Hydrogen in a three-quarter ball: Temple and Lehmann bounds

In atomic units, H = −½∇² − 1/r acts in the 3D continuum region r < 6, 0 < φ < 3π/2, with ψ = 0 at r = 6 and ψ = 0 on the flat part of the boundary. The wave function is regular at r = 0. Enclose E, the second level with the angular factor (sin θ)^(2/3) sin(2φ/3). Levels are counted within that sector.

Bounds, including intermediate ones, are rounded outwards (lower ones down, upper ones up). Gaps and percentages come from the printed numbers.

If E < ρ ≤ E₃, the third level, then (H − E)(H − ρ) ≥ 0. That gives Temple's E ≥ ⟨H⟩ − variance/(ρ − ⟨H⟩) whenever ⟨H⟩ < ρ. Removing the wall at r = 6 lowers every level, to the Coulomb level n = 2/3 + 3 = 11/3, so E₃ ≥ −1²/(2·(11/3)²) ≥ −0.03720. A share 0.35 of the kinetic energy holds −1/r above its level n = 5/3, −0.18/0.35. The other 0.65 sees the empty cavity, whose third level exceeds 1.507, so E₃ ≥ 0.65·1.507 − 0.18/0.35 ≥ 0.4652. The tangent 1/r ≤ (5/9)/r² + 9/20 turns the empty cavity's Bessel order 7/6 into 1/2. That function's third positive zero exceeds 9.424, so E₃ ≥ 9.424²/72 − 9/20 ≥ 0.7834. Rounding down, take ρ = 0.78.

The angular factor is an eigenfunction of the angular Laplacian with eigenvalue −10/9. Put r = 6x and write the radial function as r^(2/3) f(x). On 0 < x < 1,
  Hf = [−3x f″ − 10f′ − 36f]/(216x).
The measure is x^(10/3) dx, and f needs f(1) = 0. The first three basis functions are
  f₁ = 1 − x,  Hf₁ = −(13/108)/x + 1/6
  f₂ = x − x²,  Hf₂ = −(5/108)/x − 5/108 + (1/6)x
  f₃ = x² − x³,  Hf₃ = −13/108 + (1/18)x + (1/6)x²
i, j | ⟨fᵢ, fⱼ⟩ | ⟨fᵢ, Hfⱼ⟩ | ⟨Hfᵢ, Hfⱼ⟩
1, 1 | 27/1976 | −7/6240 | 1031/1769040
1, 2 | 27/3344 | −1/3648 | 769/1415232
2, 2 | 27/5225 | 7/32604 | 16951/26889408
1, 3 | 27/5225 | 1/40128 | 1579/2954880
2, 3 | 27/7700 | 19/52800 | 59599/84509568
3, 3 | 27/10850 | 101/219450 | 68789/81259200

The 2×2 secular equation ε² − 0.288667ε − 0.0583442 ≈ 0 has roots −0.13704 and 0.42572 (rounded up), so E ≤ 0.42572. Lehmann's vector, which maximizes the Temple bound, is near
  f = f₁ + 2f₂ = 1 + x − 2x²,
  Hf = −(23/108)/x + 2/27 + (1/3)x,
with ⟨H⟩ = −985/48276 ≈ −0.02040 and variance 0.07879. Subtracting 0.07879/0.8004 ≈ 0.09844 gives E ≥ −0.1189.
The 3×3 secular equation ε³ − 1.50404ε² + 0.153689ε + 0.0582867 ≈ 0 has roots −0.14702, 0.29162 and 1.3595 (rounded up), so E ≤ 0.29162. Lehmann's vector is near
  f = 9f₁ − 26f₂ + 15f₃ = 9 − 35x + 41x² − 15x³,
  Hf = (13/108)/x + 97/108 − (7/2)x + (5/2)x²,
with ⟨H⟩ ≈ 0.29418 and variance 0.003570. Subtracting 0.003570/0.4858 ≈ 0.00735 gives E ≥ 0.28683.

More polynomials close the gap, which is given relative to Δ = E₃ − E ≈ 0.725:
functions | Ritz upper | Temple with Ritz's vector | Lehmann lower | gap/Δ | seconds
2 | 0.43 | −0.45 | −0.12 | 0.76 | 0.002
3 | 0.2917 | 0.2752 | 0.2873 | 0.0061 | 0.003
4 | 0.2911 | 0.2845 | 0.2878 | 0.0046 | 0.004
5 | 0.290592 | 0.290315 | 0.290499 | 1.3e-4 | 0.004
7 | 0.29058283 | 0.29058232 | 0.29058262 | 2.9e-7 | 0.007
9 | 0.290582812440 | 0.290582812222 | 0.290582812358 | 1.1e-10 | 0.01

The lower bound that each floor gives, with three functions (the last is min Hψ/ψ for a polynomial with two nodes):
floor | ρ | Lehmann
free atom | −0.0372 | no bound
shared kinetic energy | 0.4652 | 0.27573
inverse-square tangent | 0.7834 | 0.28741
local energy | 1.015 | 0.28959
At ρ = 0.78, raising the lower bound from 0.2873 to 0.290582812358 closes 75% of the 3-function gap.

Local-energy bounds on the same level with ∂ψ/∂r = −σψ at r = 6:
σ | lower | upper
0 | 0.00767 | 0.00768
0.2 | 0.05171 | 0.05172
2 | 0.21382 | 0.21383
∞ (ψ = 0) | 0.29058 | 0.29059